A local average in the hard-core lattice gas on the trilayer square lattice

The infinite trilayer square lattice has sites A, B and C in each cell (x,y). The bonds are A–A(1,0), A–A(0,1), A–B, B–B(1,0), B–B(0,1), B–C, C–C(1,0), C–C(0,1) and their translates, where a bare letter means cell 0. Each site holds n = 0 or 1 particles. The Boltzmann weight has a factor (1 − nᵢnⱼ) for each bond. Bound ⟨nᵢ⟩ on site A, averaged over the lattice's symmetries, in any periodic Gibbs state.

Bounds are rounded outwards (lower ones down, upper ones up), and the gaps between them come from the printed numbers.

Averaging over lattice symmetries keeps a state Gibbs. In a Gibbs state any finite set of free sites has Boltzmann probabilities given its boundary (the Dobrushin–Lanford–Ruelle equations), but the boundary's distribution is unknown. So any quantity's average lies between its least and greatest conditional mean, and terms that average to zero by symmetry may be added to it first. The tables give these conditional means, with one boundary state for each distinct row of means, and in each ⟨X⟩ is the wanted average. Boundary states that break an exclusion, or leave the free sites no allowed state, cannot occur and are left out.

Let site 0 = A be free, with the boundary 1 = A(1,0), 2 = A(−1,0), 3 = A(0,1), 4 = A(0,−1), 5 = B. Take X = n₀ and Y = (n₁ + n₂ + n₃ + n₄)/4. By symmetry ⟨X⟩ = ⟨Y⟩.
boundary | odds 0:1 | X | Y | X − (X − Y) | X − (1/3)(X − Y)
00000 | 1:1 | 1/2 | 0 | 0 | 1/3
00001 | 1:0 | 0 | 0 | 0 | 0
00010 | 1:0 | 0 | 1/4 | 0.250 | 0.083
00110 | 1:0 | 0 | 1/2 | 0.500 | 0.167
01110 | 1:0 | 0 | 3/4 | 0.750 | 0.250
11110 | 1:0 | 0 | 1 | 1.000 | 1/3
X − (X − Y) is least at 00000 and 00001, so ⟨X⟩ ≥ 0. X − (1/3)(X − Y) is greatest at 00000 and 11110, so ⟨X⟩ ≤ 1/3.

Let sites 0 = A and 1 = A(0,1) be free, with the boundary 2 = A(1,0), 3 = A(−1,0), 4 = A(0,−1), 5 = B, 6 = A(1,1), 7 = A(−1,1), 8 = A(0,2), 9 = B(0,1). Take X = (n₀ + n₁)/2, Y = (n₂ + n₃ + n₄ + n₆ + n₇ + n₈)/6, V = (n₀n₉ + n₁n₅)/2 and W = (n₂n₅ + n₃n₅ + n₆n₉ + n₇n₉)/4. By symmetry ⟨X⟩ = ⟨Y⟩ and ⟨V⟩ = ⟨W⟩.
boundary | odds 00:01:10 | X | Y | V | W | X − (2/3)(X − Y) + (2/5)(V − W) | X − (1/7)(X − Y)
00000000 | 1:1:1 | 1/3 | 0 | 0 | 0 | 1/9 | 2/7
00000001 | 1:0:1 | 1/4 | 0 | 1/4 | 0 | 0.183 | 0.214
00000010 | 1:0:1 | 1/4 | 1/6 | 0 | 0 | 0.194 | 0.238
00000011 | 1:0:1 | 1/4 | 1/6 | 1/4 | 0 | 0.294 | 0.238
00000101 | 1:0:1 | 1/4 | 1/6 | 1/4 | 1/4 | 0.194 | 0.238
00000110 | 1:0:1 | 1/4 | 1/3 | 0 | 0 | 0.306 | 0.262
00000111 | 1:0:1 | 1/4 | 1/3 | 1/4 | 1/4 | 0.306 | 0.262
00001101 | 1:0:1 | 1/4 | 1/3 | 1/4 | 1/2 | 0.206 | 0.262
00001110 | 1:0:1 | 1/4 | 1/2 | 0 | 0 | 0.417 | 2/7
00001111 | 1:0:1 | 1/4 | 1/2 | 1/4 | 1/2 | 0.317 | 2/7
00010010 | 1:0:0 | 0 | 1/6 | 0 | 0 | 1/9 | 0.024
00010110 | 1:0:0 | 0 | 1/3 | 0 | 0 | 0.222 | 0.048
00011110 | 1:0:0 | 0 | 1/2 | 0 | 0 | 0.333 | 0.071
00100101 | 1:0:0 | 0 | 1/3 | 0 | 1/4 | 0.122 | 0.048
00100111 | 1:0:0 | 0 | 1/2 | 0 | 1/4 | 0.233 | 0.071
00101101 | 1:0:0 | 0 | 1/2 | 0 | 1/2 | 0.133 | 0.071
00101110 | 1:0:0 | 0 | 2/3 | 0 | 0 | 0.444 | 0.095
00101111 | 1:0:0 | 0 | 2/3 | 0 | 1/2 | 0.244 | 0.095
01101011 | 1:0:0 | 0 | 2/3 | 0 | 1/4 | 0.344 | 0.095
X − (2/3)(X − Y) + (2/5)(V − W) is least at 00000000 and 00010010, so ⟨X⟩ ≥ 1/9. X − (1/7)(X − Y) is greatest at 00000000, 00001110 and 00001111, so ⟨X⟩ ≤ 2/7.

Using every such identity gives a linear program for the boundary states' probabilities. Each row below adds one set of free sites, which replaces any that it contains. Gaps are relative to |⟨nᵢ⟩|, which is 0.215 at the Monte Carlo estimate.
region added | unknowns | ⟨nᵢ⟩ ≥ | ⟨nᵢ⟩ ≤ | gap | time
each single site | 30 | 0.117 | 0.334 | 101% | 0.02 s
A, A(0,1) | 56 | 0.117 | 0.256 | 65% | 0.02 s
A, B | 80 | 0.142 | 0.255 | 53% | 0.03 s
B, B(0,1) | 156 | 0.142 | 0.254 | 52% | 0.07 s
A, A(1,0), A(0,1) | 316 | 0.177 | 0.253 | 35% | 0.2 s
A, A(0,1), A(0,2) | 487 | 0.183 | 0.253 | 33% | 0.3 s
A, A(1,0), A(0,1), A(1,1) | 376 | 0.184 | 0.253 | 32% | 0.2 s
A(1,−1), A, A(1,0), A(2,0), A(1,1) | 874 | 0.189 | 0.253 | 30% | 0.9 s
A(1,−1), A, A(1,0), B(1,0), A(2,0), A(1,1) | 1,399 | 0.193 | 0.253 | 28% | 3 s

In row 5, the range is [0.000, 0.501] from one region and its own symmetries alone, [0.142, 0.267] with identities between single sites and [0.165, 0.259] with those between pairs. The largest shifts, in total variation, that each neighbour alone can cause in a site's distribution sum to as much as 6×1/2 = 3.00, so Dobrushin's criterion does not apply. With an added weight w^(nᵢ) for each site, row 5 gives [0.168, 0.227] at w = 4/5, [0.172, 0.238] at w = 7/8, [0.182, 0.269] at w = 8/7 and [0.185, 0.280] at w = 5/4.